Four particles on a line with contact forces, of masses 1, 1, 1 and ∞

In the 1D continuum (ħ = 1), four particles with masses 1, 1, 1 and ∞ have
H = p₁²/2 + p₂²/2 + p₃²/2 + δ(x₁₂) − 6δ(x₁₃) − 6δ(x₂₃) − 2δ(x₃₄).
E is the bottom of the spectrum, with particle 4 fixed, with no exchange symmetry imposed. Here xᵢⱼ = xᵢ − xⱼ.

Final and intermediate bounds are rounded outwards (lower ones down, upper ones up). Percentage gaps come from the printed bounds.

1. Pairs. If the momentum k is conjugate to a separation x, the lowest level of ak² − gδ(x) is −g²/(4a). A sum of such terms is at least the sum of their minima, and repulsions can be dropped. If each particle splits its kinetic energy equally among its attractive pairs, they get a = 2/3, 2/3, 1/6, and E ≥ −(2·36/(2/3) + 4/(1/6))/4 = −33.

2. Local energy. The kinks of ψ = exp(−(1/2)(−|x₁₂| + 6|x₁₃| + 6|x₂₃| + 4|x₃₄|)) cancel every δ. With the particles in a given order, ψ decays along each gap at a rate that sums the coefficients across it. Let Q = Σ (change of rate at a particle)²/(its mass). With rates in units of 1/2, Hψ/ψ = −(1/8)Q. Up to symmetry the orders are
1234: rates 5, 12, 4; Q = 5² + 7² + 8² = 138
1243: rates 5, 12, 16; Q = 5² + 7² + 16² = 330
1324: rates 5, 9, 4; Q = 5² + 4² + 5² = 66
1342: rates 5, 9, 5; Q = 5² + 4² + 5² = 66
1423: rates 5, 9, 16; Q = 5² + 7² + 16² = 330
3124: rates 16, 9, 4; Q = 16² + 7² + 5² = 330
By Barta's inequality a worst order, 1243, gives E ≥ −(1/8)·330 = −41.25.

3. The same ψ as a trial state. An order's weight is its relative multiplicity (1 unless marked) over the product of its rates:
Σ weights = 1/240 + 1/960 + 1/180 + 1/225 + 1/720 + 1/576 = 11/600 ≤ 0.018334,
Σ weights·Q = 138/240 + 330/960 + 66/180 + 66/225 + 330/720 + 330/576 = 2.61,
so E ≤ −(1/8)·2.61/0.018334 ≤ −17.79.

Result: −33 ≤ E ≤ −17.79. Relative to the trial state's total binding, 17.79, the gaps are 85.5% (equal shares) and 132% (local energy). Orders equivalent to 1243 hold 5.7% of ψ², and those equivalent to 1324, with the largest weight, hold 30.3%.

The same argument bounds each pair of fragments. Their largest Q (0 for one without attraction) add up to one of these values, each shown for one split:
234 and 1: 6² + 10² = 136
124 and 3: 0
123 and 4: 5² + 7² + 12² = 218
34 and 12: 4² = 16
24 and 13: 6² + 6² = 72
So the break-up threshold is at least −(1/8)·218 = −27.25, which is too low for −17.79 to prove binding.

Second case. Four particles with masses 1, 1, 1 and ∞ have
H = p₁²/2 + p₂²/2 + p₃²/2 − 4δ(x₁₂) − 4δ(x₁₃) − 6δ(x₁₄) − 4δ(x₂₃) − 6δ(x₂₄) − 3δ(x₃₄).

1. Pairs. If each particle splits its kinetic energy equally among its pairs, they get a = 1/3, 1/3, 1/6, 1/3, 1/6, 1/6, and E ≥ −(3·16/(1/3) + 2·36/(1/6) + 9/(1/6))/4 = −157.5.

2. Local energy. The kinks of ψ = exp(−(2|x₁₂| + 2|x₁₃| + 6|x₁₄| + 2|x₂₃| + 6|x₂₄| + 3|x₃₄|)) cancel every δ. With rates in units of 1, Hψ/ψ = −(1/2)Q. Up to symmetry the orders are
1234: rates 10, 16, 15; Q = 10² + 6² + 1² = 137
1243: rates 10, 16, 7; Q = 10² + 6² + 7² = 185
1324: rates 10, 13, 15; Q = 10² + 3² + 2² = 113
1342: rates 10, 13, 10; Q = 10² + 3² + 10² = 209
1423: rates 10, 13, 7; Q = 10² + 6² + 7² = 185
3124: rates 7, 13, 15; Q = 7² + 6² + 2² = 89
By Barta's inequality the worst order, 1342, gives E ≥ −(1/2)·209 = −104.5.

3. The same ψ as a trial state.
Σ weights = 1/2400 + 1/1120 + 1/1950 + 1/1300 + 1/910 + 1/1365 = 23/5200 ≤ 0.0044231,
Σ weights·Q = 137/2400 + 185/1120 + 113/1950 + 209/1300 + 185/910 + 89/1365 = 1033/1456 ≥ 0.70947,
so E ≤ −(1/2)·0.70947/0.0044231 ≤ −80.2.

Result: −104.5 ≤ E ≤ −80.2. Relative to the trial state's total binding, 80.2, the gaps are 96.4% (equal shares) and 30.3% (local energy). Orders equivalent to 1342 hold 17.4% of ψ², and those equivalent to 1423, with the largest weight, hold 24.8%.

The same argument bounds each pair of fragments. Their largest Q add up to one of these values, each shown for one split:
234 and 1: 8² + 5² = 89
124 and 3: 8² + 8² = 128
123 and 4: 4² + 4² = 32
34 and 12: 3² + 2² + 2² = 17
24 and 13: 6² + 2² + 2² = 44
So the break-up threshold is at least −(1/2)·128 = −64, and the cluster is bound by at least 16.2.

Third case. Four particles with masses 1, 1, 1 and ∞ have
H = p₁²/2 + p₂²/2 + p₃²/2 − 3δ(x₁₂) − 2δ(x₁₃) − δ(x₁₄) − 2δ(x₂₃) − δ(x₂₄) − 6δ(x₃₄).

1. Pairs. If each particle splits its kinetic energy equally among its pairs, they get a = 1/3, 1/3, 1/6, 1/3, 1/6, 1/6, and E ≥ −(9/(1/3) + 2·4/(1/3) + 2/(1/6) + 36/(1/6))/4 = −69.75.

2. Local energy. The kinks of ψ = exp(−(1/2)(3|x₁₂| + 2|x₁₃| + 2|x₁₄| + 2|x₂₃| + 2|x₂₄| + 12|x₃₄|)) cancel every δ. With rates in units of 1/2, Hψ/ψ = −(1/8)Q. Up to symmetry the orders are
1234: rates 7, 8, 16; Q = 7² + 1² + 8² = 114
1243: rates 7, 8, 16; Q = 7² + 1² + 16² = 306
1324: rates 7, 19, 16; Q = 7² + 12² + 3² = 202
1342: rates 7, 19, 7; Q = 7² + 12² + 7² = 242
1423: rates 7, 19, 16; Q = 7² + 3² + 16² = 314
3124: rates 16, 19, 16; Q = 16² + 3² + 3² = 274
By Barta's inequality the worst order, 1423, gives E ≥ −(1/8)·314 = −39.25.

3. The same ψ as a trial state.
Σ weights = 1/896 + 1/896 + 1/2128 + 1/931 + 1/2128 + 1/4864 ≤ 0.0044517,
Σ weights·Q = 114/896 + 306/896 + 202/2128 + 242/931 + 314/2128 + 274/4864 ≥ 1.0274,
so E ≤ −(1/8)·1.0274/0.0044517 ≤ −28.84.

Result: −39.25 ≤ E ≤ −28.84. Relative to the trial state's total binding, 28.84, the gaps are 142% (equal shares) and 36.1% (local energy). Orders equivalent to 1423 hold 10.6% of ψ², and those equivalent to 1234, with the joint largest weight, hold 25.1%.

The same argument bounds each pair of fragments. Their largest Q add up to one of these values, each shown for one split:
234 and 1: 4² + 14² = 212
124 and 3: 5² + 5² = 50
34 and 12: 12² + 3² + 3² = 162
24 and 13: 2² + 2² + 2² = 12
So the break-up threshold is at least −(1/8)·212 = −26.5, and the cluster is bound by at least 2.34.